A ground-state bootstrap for a spin-½ chain with YXY, YZY and X terms

Each site n ∈ ℤ has a spin ½, with Pauli matrices Xₙ, Yₙ, Zₙ, and

H = Σₙ [YₙXₙ₊₁Yₙ₊₂ + 1.5 YₙZₙ₊₁Yₙ₊₂ + 2 Xₙ].

Without a trial state, bound ⟨YₙZₙ₊₁Yₙ₊₂⟩ and the energy per site, e, in every translation-invariant ground state.

Bounds are rounded outwards (lower ones down, upper ones up). Widths and percentages come from the printed bounds.

A ground state is stationary and no local operator A can lower its energy, so ⟨[H, A]⟩ = 0 and ⟨A†[H, A]⟩ ≥ 0. Here

[H, Xₙ] = 2i(−Yₙ₋₂Xₙ₋₁Zₙ − 1.5Yₙ₋₂Zₙ₋₁Zₙ + 1.5Yₙ₋₁YₙYₙ₊₁ − ZₙXₙ₊₁Yₙ₊₂ − 1.5ZₙZₙ₊₁Yₙ₊₂),
[H, Yₙ] = 2i(2Zₙ − 1.5Yₙ₋₁XₙYₙ₊₁ + Yₙ₋₁ZₙYₙ₊₁),
[H, Zₙ] = 2i(−2Yₙ + Yₙ₋₂Xₙ₋₁Xₙ + 1.5Yₙ₋₂Zₙ₋₁Xₙ − Yₙ₋₁YₙYₙ₊₁ + XₙXₙ₊₁Yₙ₊₂ + 1.5XₙZₙ₊₁Yₙ₊₂).

A semidefinite program over locally translation-invariant density matrices on four spins gives only ⟨YₙZₙ₊₁Yₙ₊₂⟩ ≥ −1. Each line adds one equation, or the real part of one inequality, rescaled and with its strings translated to the origin. It was picked for its gain and brevity, from up to 12 violated ones tried at that step. Its value at the previous optimum and the program's new bound follow.
- A = Y₁: ⟨4Z₁ − 3Y₁X₂Y₃ + 2Y₁Z₂Y₃⟩ = 0 (was −2.00), and now ⟨YₙZₙ₊₁Yₙ₊₂⟩ ≥ −0.928.
- A = Y₁Y₂Y₃: ⟨3X₁ − 2Z₁ − 4Y₁Y₂Z₃ − 4Y₁Z₂Y₃ − 4Z₁Y₂Y₃ + 3Y₁X₂Y₄ − 2Y₁Z₂Y₄ + 3Y₁X₃Y₄ − 2Y₁Z₃Y₄⟩ = 0 (was 3.01), and now ⟨YₙZₙ₊₁Yₙ₊₂⟩ ≥ −0.889.
- A = Y₁Z₂: ⟨6Y₁Y₂ − 4Z₁Z₂ − 2Y₁X₂X₃Y₄ − 3Y₁X₂Z₃Y₄⟩ = 0 (was −1.81), and now ⟨YₙZₙ₊₁Yₙ₊₂⟩ ≥ −0.866.
- A = X₁Y₂: ⟨4X₁Z₂ + 3Y₁Y₂ − 2Y₁X₂Z₃Y₄ − 3Y₁Z₂Z₃Y₄⟩ = 0 (was 0.95), and now ⟨YₙZₙ₊₁Yₙ₊₂⟩ ≥ −0.852.

Starting afresh from ⟨YₙZₙ₊₁Yₙ₊₂⟩ ≤ 1:
- A = Y₁X₂ − iZ₁X₂: ⟨8X₁ + 8Y₁X₂Y₃ + 15Y₁Z₂Y₃ + 4X₁Y₂X₃Y₄ + 6X₁Y₂Z₃Y₄⟩ ≤ −8 (was 15.00), and now ⟨YₙZₙ₊₁Yₙ₊₂⟩ ≤ 0.166.
- A = Y₁: ⟨4Z₁ − 3Y₁X₂Y₃ + 2Y₁Z₂Y₃⟩ = 0 (was 2.54), and now ⟨YₙZₙ₊₁Yₙ₊₂⟩ ≤ 0.105.
- A = 2Y₁ − 2iZ₁ − iX₂: ⟨32X₁ − 6Y₁Y₂ + 8Z₁X₂ + 16Y₁Y₃ − 12X₁Y₂Y₃ + 36Y₁X₂Y₃ − 8Y₁Y₂Z₃ + 45Y₁Z₂Y₃ + 4Y₁Z₂X₃Y₄ + 6Y₁Z₂Z₃Y₄⟩ ≤ −32 (was −22.80), and now ⟨YₙZₙ₊₁Yₙ₊₂⟩ ≤ 0.052.
- A = Y₁Y₂Y₃: ⟨3X₁ − 2Z₁ − 4Y₁Y₂Z₃ − 4Y₁Z₂Y₃ − 4Z₁Y₂Y₃ + 3Y₁X₂Y₄ − 2Y₁Z₂Y₄ + 3Y₁X₃Y₄ − 2Y₁Z₃Y₄⟩ = 0 (was −3.98), and now ⟨YₙZₙ₊₁Yₙ₊₂⟩ ≤ 0.004.

Starting afresh from e ≤ 2.470:
- A = 2Y₁Y₂ − iY₁Z₂ − iZ₁Y₂: ⟨32X₁ + 16X₁X₂ + 8Y₁Y₃ + 12Y₁X₂Y₃ + 15Y₁Z₂Y₃⟩ ≤ −16 (was 46.72), and now e ≤ 0.181.
- A = Y₁ − 2iZ₁ + iZ₁X₂: ⟨8X₁ − 8X₁X₂ + 16Y₁X₂Y₃ − 3Y₁Y₂Z₃ + 18Y₁Z₂Y₃ − 4Y₁X₂Y₃X₄ − 6Y₁Z₂Y₃X₄⟩ ≤ −8 (was 11.99), and now e ≤ −0.443.
- A = Y₂ − 2X₁Y₂ + iX₁Z₂: ⟨8X₁ − 8X₁X₂ + 8Y₁X₂Y₃ + 18Y₁Z₂Y₃ − 3Z₁Y₂Y₃ + 4Y₁X₂Y₃X₄ + 6Y₁Z₂Y₃X₄⟩ ≤ −8 (was 3.02), and now e ≤ −0.604.

The state may be averaged over complex conjugation and over the Pauli strings that commute with H, which settles many equations. With the remaining ones that fit the window (for single strings A within it), and the inequalities of all A on k adjacent spins, the bounds are as follows. Widths are those of e, relative to the estimate |e| ≈ 2.34463 from the trial state below.

spins | k | equations | ⟨YₙZₙ₊₁Yₙ₊₂⟩ | e | width / |e| | time
3 | 1 | 1 | −0.928 to 0.070 | −2.629 to −1.068 | 67% | 0.08 s
4 | 2 | 6 | −0.852 to −0.061 | −2.470 to −1.342 | 48% | 0.2 s
5 | 3 | 32 | −0.697 to −0.136 | −2.470 to −1.990 | 20% | 2 s
6 | 3 | 144 | −0.656 to −0.178 | −2.395 to −2.033 | 15% | 34 s

A matrix-product state of bond dimension 32 has ⟨YₙZₙ₊₁Yₙ₊₂⟩ = −0.3302 and proves e ≤ −2.34463. On five spins:

conditions | ⟨YₙZₙ₊₁Yₙ₊₂⟩
equations only | −0.721 to 0.721
equations, k = 1 | −0.721 to −0.056
equations, k = 2 | −0.721 to −0.087
equations, k = 3 | −0.697 to −0.136
e ≤ −2.34463 only | −0.722 to −0.178
equations, k = 3, e ≤ −2.34463 | −0.583 to −0.240

On five spins positivity alone gives e ≥ −2.470, and commutators add nothing to these digits. Without a trial state, the best bounds are −0.656 ≤ ⟨YₙZₙ₊₁Yₙ₊₂⟩ ≤ −0.178 and −2.395 ≤ e ≤ −2.033. They come from the first table's row for six spins. The programs' certificates are not printed.